A lower bound worked in full for chlorine dioxide (ClO₂) with Cl–O1 at 3 Å, (5e, 4o)

The model geometry is C2v, with these bond lengths in Å: each Cl–O 1.50. Angle: O1–Cl–O2 118°. From there Cl–O1 is set to 3 Å, the pieces moving rigidly. H is the Coulomb Hamiltonian of 5 electrons in the 4 natural orbitals of a ²A″ CASSCF/cc-pVDZ solution, with 14 inner orbitals (12 a′, 2 a″) kept full.

Orbitals (Cs labels; main atomic weights):
1 (a″): π*(Cl–O2); O2 2p 57%, Cl 3p 42%
2 (a′): mixed; O1 2p 51%, O2 2p 44%
3 (a″): O1 2pπ
4 (a′): mixed; O1 2p 49%, O2 2p 42%

With E_pq = Σ_σ a†_pσ a_qσ, and leaving out the constant energy of the nuclei and inner orbitals, H = Σ h_pq E_pq + ½ Σ (pq|rs)(E_pq E_rs − δ_qr E_ps). The integrals below, rounded to whole millihartrees (mEh), define this finite model, whose lower bounds say nothing about the continuum. Those not related to them by permutation symmetry are zero.
h₁₁ = −1779, h₂₂ = −1889, h₃₃ = −1841, h₄₄ = −1861, h₁₃ = 4, h₂₄ = −23
(11|11) = 513, (22|22) = 452, (33|33) = 827, (44|44) = 453, (11|22) = 337, (11|33) = 151, (11|44) = 341, (22|33) = 443, (22|44) = 452, (33|44) = 443
(12|12) = 12, (14|14) = 12, (23|23) = 21, (24|24) = 306, (34|34) = 21
(11|13) = 4, (11|24) = 184, (12|14) = 12, (13|22) = −1, (13|24) = 5, (13|33) = −6, (13|44) = −1, (22|24) = −34, (23|34) = −21, (24|33) = −301, (24|44) = −33

Enclose its lowest doublet energy E by a trial state and a certificate short enough to check.

Energy bounds are rounded outwards (lower ones down, upper ones up), and floors on eigenvalues and the certificate's constant are rounded down. Gaps come from the printed energies.

The determinant Φ with occupations |2210⟩ has E₀ = 2h₁₁ + 2h₂₂ + h₃₃ + (11|11) + (22|22) + 4(11|22) + 2(11|33) + 2(22|33) − 2(12|12) − (23|23) = −5721. These orthogonal functions have its spin:
E₄₂²Φ/2, with coupling to Φ (24|24) = 306, lies −2h₂₂ + 2h₄₄ − (22|22) + (44|44) − 4(11|22) + 4(11|44) − 2(22|33) + 2(33|44) + 2(12|12) − 2(14|14) + (23|23) − (34|34) = 73 above it
E₃₂E₄₃Φ, with squared norm 2 and coupling to Φ −h₂₄ − 2(11|24) + (12|14) − (22|24) + 2(23|34) − (24|33) = −40
On Φ and these, H − E₀ has the lower triangle [0; 306, 73; −40, 22, −171]. The coefficients 1, −0.88, 0.16 give E ≤ −5721 − 505.4016/1.8256 ≤ −5997.84. Full CI, which is numerically exact, gives E ≤ −6013.207, so the correlation energy E₀ − E is 292.207 mEh.

On 5 electrons, H is a sum over pairs of K = (h + h′)/4 + v, where h and h′ act on the pair's two electrons and v is their repulsion. A doublet has on average 4 singlet and 6 triplet pairs. Each costs at least K's lowest eigenvalue for its spin (the D condition). The normalized pair 11 has 2×(−1779)/4 + 513 = −376.5, and 12 has (−1779 − 1889)/4 + 337 ± 12. Here are K's blocks, as rounded lower triangles, each with a floor on its eigenvalues that was proved by exact elimination.
Singlet 11, 13, 22, 24, 33, 44: [−376.5; 7.1, −754.0; 12.0, 0, −492.5; 17.0, 0, −56.2, −179.5; 0, −7.1, 21.0, −29.7, −93.5; 12.0, 0, 306.0, −54.8, 21.0, −477.5] ≥ −791.1
Singlet 12, 14, 23, 34: [−568.0; 190.3, −557.0; 0, 5.0, −468.5; 5.0, 0, −327.8, −461.5] ≥ −792.9
Triplet 12, 14, 23, 34: [−592.0; 166.3, −581.0; 0, −5.0, −510.5; 5.0, 0, 285.8, −503.5] ≥ −792.9
Triplet 13: −754.0
Triplet 24: −791.5
So E ≥ −4×792.9 − 6×792.9 = −7929.0, a gap of 656% of the correlation energy.

Holes give the Q condition. The full shell has the Fock elements F₁₁ = −1779 + 513 + 2×337 − 12 + 2×151 + 2×341 − 12 = 368, F₂₂ = −1889 + 452 + 2×337 − 12 + 2×443 − 21 + 2×452 − 306 = 688, F₃₃ = −1841 + 827 + 2×151 + 2×443 − 21 + 2×443 − 21 = 1018, F₄₄ = −1861 + 453 + 2×341 − 12 + 2×452 − 306 + 2×443 − 21 = 725, F₁₃ = −2 and F₂₄ = −315, and the energy tr(h + F) = −4571. Its 3 holes have −F for h and the same repulsion, and form 1.5 singlet and 1.5 triplet pairs.
Singlet 11, 13, 22, 24, 33, 44: [145.0; 7.1, −542.0; 12.0, 0, −236.0; 17.0, 0, 174.7, 51.5; 0, −7.1, 21.0, −29.7, −191.0; 12.0, 0, 306.0, 176.1, 21.0, −272.0] ≥ −560.7
Singlet 12, 14, 23, 34: [−179.0; 353.5, −193.5; 0, 5.0, −389.0; 5.0, 0, −164.5, −407.5] ≥ −563.1
Triplet 12, 14, 23, 34: [−203.0; 329.5, −217.5; 0, −5.0, −431.0; 5.0, 0, 122.5, −449.5] ≥ −563.2
Triplet 13: −542.0
Triplet 24: −560.5
So E ≥ −4571 − 1.5×563.1 − 1.5×563.2 ≥ −6260.5, a gap of 85%.

Subtracting squares first does better. Let γ_pq = ⟨E_pq⟩ and Γ_pq,rs = Σ_στ ⟨a†_pσ a†_qτ a_sτ a_rσ⟩ = Γ_qp,sr = Γ_rs,pq in a real state, so that ⟨H⟩ = Σ h_pq γ_pq + ½ Σ (pr|qs) Γ_pq,rs. ‖B‖² is ⟨B†B⟩ summed over any spin components, P†_pq = a†_p↑a†_q↓ + a†_q↑a†_p↓ (one term if p = q), and T†_pq creates a normalized triplet pair.
s₁ = ‖E₃₃ − 0.91E₂₄ − 0.77E₄₂ − 0.57E₁₁‖² = 0.3249γ₁₁ + 0.5929γ₂₂ + γ₃₃ + 0.8281γ₄₄ + 0.3249Γ₁₁,₁₁ − 1.14Γ₁₃,₁₃ + 1.421Γ₂₄,₄₂ + Γ₃₃,₃₃ + 1.9152Γ₁₂,₁₄ + 1.4014Γ₂₂,₄₄ − 3.36Γ₂₃,₄₃
s₂ = ‖P†₁₁ + 0.03P†₁₃‖² = 1.0018 − 1.0009γ₁₁ − 0.0009γ₃₃ − 0.06γ₁₃ + 0.5Γ₁₁,₁₁ + 0.0009Γ₁₃,₁₃ + 0.0009Γ₁₃,₃₁ + 0.06Γ₁₁,₁₃
s₃ = ‖P†₂₄ + 0.26P†₁₁‖² = 2.0676 − 0.0676γ₁₁ − γ₂₂ − γ₄₄ + 0.0338Γ₁₁,₁₁ + Γ₂₄,₂₄ + Γ₂₄,₄₂ + 0.52Γ₁₁,₂₄
s₄ = ‖P†₁₄ + 0.97P†₁₂‖² = 3.8818 − 1.9409γ₁₁ − 0.9409γ₂₂ − γ₄₄ − 1.94γ₂₄ + 0.9409Γ₁₂,₁₂ + 0.9409Γ₁₂,₂₁ + Γ₁₄,₁₄ + Γ₁₄,₄₁ + 1.94Γ₁₂,₁₄ + 1.94Γ₁₂,₄₁
s₅ = ‖T†₁₄ + 0.94T†₁₂‖² = 5.6508 − 2.8254γ₁₁ − 1.3254γ₂₂ − 1.5γ₄₄ − 2.82γ₂₄ + 0.4418Γ₁₂,₁₂ − 0.4418Γ₁₂,₂₁ + 0.5Γ₁₄,₁₄ − 0.5Γ₁₄,₄₁ + 0.94Γ₁₂,₁₄ − 0.94Γ₁₂,₄₁
s₆ = ‖P†₄₄ + 0.98P†₂₂ + 0.26P†₁₁‖² = 2.028 − 0.0676γ₁₁ − 0.9604γ₂₂ − γ₄₄ + 0.0338Γ₁₁,₁₁ + 0.4802Γ₂₂,₂₂ + 0.5Γ₄₄,₄₄ + 0.2548Γ₁₁,₂₂ + 0.26Γ₁₁,₄₄ + 0.98Γ₂₂,₄₄
s₇ = ‖E₂₄ + E₄₂ + 0.57E₁₃‖² = γ₂₂ + 0.3249γ₃₃ + γ₄₄ + 0.3249Γ₁₃,₃₁ + 2Γ₂₄,₄₂ + 1.14Γ₁₂,₃₄ + 1.14Γ₁₄,₃₂ + 2Γ₂₂,₄₄
s₈ = ‖P†₃₃ − 0.18P†₁₃‖² = 1.0648 − 0.0324γ₁₁ − 1.0324γ₃₃ + 0.36γ₁₃ + 0.0324Γ₁₃,₁₃ + 0.0324Γ₁₃,₃₁ + 0.5Γ₃₃,₃₃ − 0.36Γ₁₃,₃₃
s₉ = ‖T†₁₃‖² = 3 − 1.5γ₁₁ − 1.5γ₃₃ + 0.5Γ₁₃,₁₃ − 0.5Γ₁₃,₃₁
s₁₀ = ‖P†₁₁ − 0.15P†₄₄ − 0.12P†₂₂‖² = 1.0369 − γ₁₁ − 0.0144γ₂₂ − 0.0225γ₄₄ + 0.5Γ₁₁,₁₁ + 0.0072Γ₂₂,₂₂ + 0.01125Γ₄₄,₄₄ − 0.12Γ₁₁,₂₂ − 0.15Γ₁₁,₄₄ + 0.018Γ₂₂,₄₄

In ⟨H⟩ − 158s₁ − 192.3s₂ − 46s₃ − 31.1s₄ − 38.1s₅ − 49s₆ − 9s₇ − 30s₈ − 8.1s₉ − 13s₁₀, these coefficients change:
constant: −1.0018×192.3 − 2.0676×46 − 3.8818×31.1 − 5.6508×38.1 − 2.028×49 − 1.0648×30 − 3×8.1 − 1.0369×13 ≥ −792.88
γ₁₁: −1779 − 0.3249×158 + 1.0009×192.3 + 0.0676×46 + 1.9409×31.1 + 2.8254×38.1 + 0.0676×49 + 0.0324×30 + 1.5×8.1 + 13 ≈ −1437.31
γ₂₂: −1889 − 0.5929×158 + 46 + 0.9409×31.1 + 1.3254×38.1 + 0.9604×49 − 9 + 0.0144×13 ≈ −1818.67
γ₃₃: −1841 − 158 + 0.0009×192.3 − 0.3249×9 + 1.0324×30 + 1.5×8.1 ≈ −1958.63
γ₄₄: −1861 − 0.8281×158 + 46 + 31.1 + 1.5×38.1 + 49 − 9 + 0.0225×13 ≈ −1817.3
γ₁₃: 8 + 0.06×192.3 − 0.36×30 ≈ 8.74
γ₂₄: −46 + 1.94×31.1 + 2.82×38.1 ≈ 121.78
Γ₁₁,₁₁: 256.5 − 0.3249×158 − 0.5×192.3 − 0.0338×46 − 0.0338×49 − 0.5×13 ≈ 99.3
Γ₁₂,₁₂: 337 − 0.9409×31.1 − 0.4418×38.1 ≈ 290.91
Γ₁₂,₂₁: 12 − 0.9409×31.1 + 0.4418×38.1 ≈ −0.43
Γ₁₃,₁₃: 151 + 1.14×158 − 0.0009×192.3 − 0.0324×30 − 0.5×8.1 ≈ 325.92
Γ₁₃,₃₁: −0.0009×192.3 − 0.3249×9 − 0.0324×30 + 0.5×8.1 ≈ −0.02
Γ₁₄,₁₄: 341 − 31.1 − 0.5×38.1 = 290.85
Γ₁₄,₄₁: 12 − 31.1 + 0.5×38.1 = −0.05
Γ₂₂,₂₂: 226 − 0.4802×49 − 0.0072×13 ≈ 202.38
Γ₂₄,₂₄: 452 − 46 = 406
Γ₂₄,₄₂: 306 − 1.421×158 − 46 − 2×9 ≈ 17.48
Γ₃₃,₃₃: 413.5 − 158 − 0.5×30 = 240.5
Γ₄₄,₄₄: 226.5 − 0.5×49 − 0.01125×13 ≈ 201.85
Γ₁₁,₁₃: 8 − 0.06×192.3 ≈ −3.54
Γ₁₁,₂₂: 12 − 0.2548×49 + 0.12×13 ≈ 1.07
Γ₁₁,₂₄: 24 − 0.52×46 = 0.08
Γ₁₁,₄₄: 12 − 0.26×49 + 0.15×13 = 1.21
Γ₁₂,₁₄: 368 − 1.9152×158 − 1.94×31.1 − 0.94×38.1 ≈ −30.75
Γ₁₂,₃₄: 10 − 1.14×9 = −0.26
Γ₁₂,₄₁: 24 − 1.94×31.1 + 0.94×38.1 = −0.52
Γ₁₃,₃₃: −12 + 0.36×30 = −1.2
Γ₁₄,₃₂: 10 − 1.14×9 = −0.26
Γ₂₂,₄₄: 306 − 1.4014×158 − 0.98×49 − 2×9 − 0.018×13 ≈ 18.32
Γ₂₃,₄₃: −602 + 3.36×158 = −71.12
Sharing each, unrounded, among its equal moments gives new integrals, and a new K.
Singlet 11, 13, 22, 24, 33, 44: [−520.04; −0.96, −523.08; 1.07, 0, −504.58; 0.06, 0, −26.56, −485.51; 0, 0.70, 21.00, −29.70, −498.31; 1.21, 0, 18.32, −25.14, 21.00, −504.94] ≥ −523.75
Singlet 12, 14, 23, 34: [−523.52; −0.41, −522.85; 0.09, −0.13, −480.33; −0.13, 0.09, −41.34, −479.98] ≥ −523.72
Triplet 12, 14, 23, 34: [−522.66; 0.11, −522.75; −0.09, 0.13, −522.33; −0.13, 0.09, −0.66, −521.98] ≥ −523.05
Triplet 13: at least −523.05
Triplet 24: at least −520.48
So E ≥ −792.88 − 4×523.75 − 6×523.05 = −6026.18, a gap of 4.4%, and with the short trial state −6026.18 ≤ E ≤ −5997.84.

What each square buys, with the weights optimized afresh each time:
square | E ≥ with those up to it | E ≥ with all but it
s₁ | −6321 | −6918
s₂ | −6177.7 | −6066.5
s₃ | −6139.8 | −6063.3
s₄ | −6114.0 | −6104.0
s₅ | −6095.7 | −6100.3
s₆ | −6061.7 | −6064.5
s₇ | −6046.0 | −6053.8
s₈ | −6035.5 | −6040.4
s₉ | −6025.6 | −6034.7
s₁₀ | −6024.0 | −6025.6

A semidefinite program over all squares of aa, a†a† and a†a (DQG) certifies −6013.533 (a gap of 0.11%, in 0.06 s). Adding T1 and T2′, the sums of two squares of cubic operators whose three-electron terms cancel, gives −6013.208 (exact but for rounding).